Anticommuting sets for six Pauli strings on four qubits

Each site has a spin ½ with Pauli matrices X, Y, Z, and a string is a product of these. Enclose the lowest eigenvalue E₀ of
  (a) H = −X₂ − 4Y₁Z₄ + 2Y₂Z₃ − 3X₁Z₂Z₃ + Z₁X₂Y₃ − 2X₁X₂X₄
  (b) H = X₂ − Y₁Z₄ − Y₂Z₃ + X₁Z₂Z₃ − Z₁X₂Y₃ + X₁X₂X₄
  (c) H = 3X₂ + 2Y₁Z₄ + 3Y₂Z₃ − X₁Z₂Z₃ − Z₁X₂Y₃ + 3X₁X₂X₄

Bounds are rounded outwards (lower ones down, upper ones up). Percentages come from the rounded numbers as printed.

(a) Giving each term its own lowest eigenvalue, E₀ ≥ −13. These terms anticommute:
  X₂ with Y₂Z₃, X₁Z₂Z₃
  Y₁Z₄ with X₁Z₂Z₃, Z₁X₂Y₃
  Y₂Z₃ with X₁Z₂Z₃, X₁X₂X₄
  X₁Z₂Z₃ with Z₁X₂Y₃, X₁X₂X₄
  Z₁X₂Y₃ with X₁X₂X₄
A sum Σ aP of mutually anticommuting strings squares to Σ a², so it is at least −√(Σ a²). Splitting the terms into such groups,
  −3X₁Z₂Z₃ + Z₁X₂Y₃ − 4Y₁Z₄ ≥ −√(9 + 1 + 16) = −√26
  2Y₂Z₃ − 2X₁X₂X₄ ≥ −√(4 + 4) = −2√2
  −X₂ ≥ −1
and E₀ ≥ −1 − 2√2 − √26 ≥ −8.9275.

Putting a = ⟨P⟩ gives Σ⟨P⟩² ≤ 1 on any such set. These inequalities can be added with weights, even where the sets overlap. The weighted sets
  2 × {X₂, Y₂Z₃, X₁Z₂Z₃}
  4 × {Y₂Z₃, X₁Z₂Z₃, X₁X₂X₄}
  7 × {Y₁Z₄, X₁Z₂Z₃, Z₁X₂Y₃}
add up to 2⟨X₂⟩² + 7⟨Y₁Z₄⟩² + 6⟨Y₂Z₃⟩² + 13⟨X₁Z₂Z₃⟩² + 7⟨Z₁X₂Y₃⟩² + 4⟨X₁X₂X₄⟩² ≤ 13. By Cauchy–Schwarz, with each squared coupling divided by its coefficient in that sum,
  ⟨H⟩² ≤ 13·(1/2 + 16/7 + 4/6 + 9/13 + 1/7 + 4/4) = 2887/42,
so E₀ ≥ −8.2909.

For an upper bound, start from the uniform mixture with X₂ = X₁X₄ = Y₁Z₄ = 1. With c = cos θ and s = sin θ, U = exp(iθG/2) has U†PU = cP + i·sPG if P anticommutes with G. Apply U in turn for
  G = X₁Y₂Z₃, c₁ = 12/13, s₁ = 5/13
  G = Z₂Z₃, c₂ = 4/5, s₂ = 3/5
Only products of the fixed strings have nonzero means in the starting state, so ⟨X₂⟩ = ⟨X₁X₂X₄⟩ = c₁c₂ = 48/65, ⟨Y₁Z₄⟩ = c₁ = 12/13, ⟨Y₂Z₃⟩ = −c₁s₂ = −36/65, ⟨X₁Z₂Z₃⟩ = s₁ = 5/13, ⟨Z₁X₂Y₃⟩ = 0. This gives ⟨H⟩ = −48/65 − 4·(12/13) + 2·(−36/65) − 3·(5/13) − 2·(48/65) = −531/65 ≤ −8.1692.

Hence −8.2909 ≤ E₀ ≤ −8.1692, a gap of 1.5% of the trial energy's depth below the spectrum's mean (at 0). Numerically (uncertified) E₀ ≈ −8.2605, so the upper bound has 75% of the slack.

(b) Term by term, E₀ ≥ −6. Grouping the terms,
  X₁Z₂Z₃ − Y₂Z₃ + X₁X₂X₄ ≥ −√(1 + 1 + 1) = −√3
  −Z₁X₂Y₃ − Y₁Z₄ ≥ −√(1 + 1) = −√2
  X₂ ≥ −1
and E₀ ≥ −1 − √2 − √3 ≥ −4.1463.

The weighted sets
  2 × {X₂, Y₂Z₃, X₁Z₂Z₃}
  1 × {X₁Z₂Z₃, Z₁X₂Y₃, X₁X₂X₄}
  1 × {Y₂Z₃, X₁Z₂Z₃, X₁X₂X₄}
  2 × {Y₁Z₄, X₁Z₂Z₃, Z₁X₂Y₃}
add up to 2⟨X₂⟩² + 2⟨Y₁Z₄⟩² + 3⟨Y₂Z₃⟩² + 6⟨X₁Z₂Z₃⟩² + 3⟨Z₁X₂Y₃⟩² + 2⟨X₁X₂X₄⟩² ≤ 6. By Cauchy–Schwarz,
  ⟨H⟩² ≤ 6·(1/2 + 1/2 + 1/3 + 1/6 + 1/3 + 1/2) = 14,
so E₀ ≥ −√14 ≥ −3.7417.

For an upper bound, start from the uniform mixture with X₂ = −1, X₁X₄ = Y₁Z₄ = 1. Apply U in turn for
  G = Z₂Z₃, c₁ = 15/17, s₁ = 8/17
  G = X₁X₂Y₃Z₄, c₂ = 15/17, s₂ = −8/17
  G = X₁Y₂Z₃, c₃ = 24/25, s₃ = 7/25
Then ⟨X₂⟩ = −c₁c₃ = −72/85, ⟨Y₁Z₄⟩ = c₂c₃ = 72/85, ⟨Y₂Z₃⟩ = s₁ = 8/17, ⟨X₁Z₂Z₃⟩ = −c₁s₃ = −21/85, ⟨Z₁X₂Y₃⟩ = −s₂c₃ = 192/425, ⟨X₁X₂X₄⟩ = −c₁c₂c₃ = −216/289. This gives ⟨H⟩ = −72/85 − 72/85 − 8/17 − 21/85 − 192/425 − 216/289 ≤ −3.6109.

Hence −3.7417 ≤ E₀ ≤ −3.6109, a gap of 3.6% of the trial energy's depth below the spectrum's mean (at 0). Numerically E₀ ≈ −3.6342, so the lower bound has 82% of the slack.

(c) Term by term, E₀ ≥ −13. Grouping the terms,
  3X₂ − X₁Z₂Z₃ + 3Y₂Z₃ ≥ −√(9 + 1 + 9) = −√19
  −Z₁X₂Y₃ + 3X₁X₂X₄ ≥ −√(1 + 9) = −√10
  2Y₁Z₄ ≥ −2
and E₀ ≥ −2 − √10 − √19 ≥ −9.5212.

The weighted sets
  3 × {X₂, Y₂Z₃, X₁Z₂Z₃}
  3 × {Y₂Z₃, X₁Z₂Z₃, X₁X₂X₄}
  2 × {Y₁Z₄, X₁Z₂Z₃, Z₁X₂Y₃}
add up to 3⟨X₂⟩² + 2⟨Y₁Z₄⟩² + 6⟨Y₂Z₃⟩² + 8⟨X₁Z₂Z₃⟩² + 2⟨Z₁X₂Y₃⟩² + 3⟨X₁X₂X₄⟩² ≤ 8. By Cauchy–Schwarz,
  ⟨H⟩² ≤ 8·(9/3 + 4/2 + 9/6 + 1/8 + 1/2 + 9/3) = 81,
so E₀ ≥ −9.

For an upper bound, take these blocks side by side (unnormalized, with Z = 1 on ↑):
  4|↑↑⟩ − 4i|↑↓⟩ − 5i|↓↑⟩ + 5|↓↓⟩ on sites 1 and 4, with ⟨X₁⟩ = 0, ⟨Z₁⟩ = −9/41, ⟨X₁X₄⟩ = 40/41, ⟨Y₁Z₄⟩ = −40/41
  7|↑↑⟩ + (−3 + 6i)|↑↓⟩ + (−6 − 3i)|↓↑⟩ − 7i|↓↓⟩ on sites 2 and 3, with ⟨X₂⟩ = −42/47, ⟨X₂Y₃⟩ = −1, ⟨Y₂Z₃⟩ = −21/47, ⟨Z₂Z₃⟩ = 2/47
A term's mean is the product of its parts' means in the blocks. This gives ⟨H⟩ = 3·(−42/47) + 2·(−40/41) + 3·(−21/47) − (−9/41)·(−1) + 3·(40/41)·(−42/47) ≤ −8.8074.

Hence −9 ≤ E₀ ≤ −8.8074, a gap of 2.2% of the trial energy's depth below the spectrum's mean (at 0). Numerically E₀ ≈ −8.8773, so the lower bound has 64% of the slack.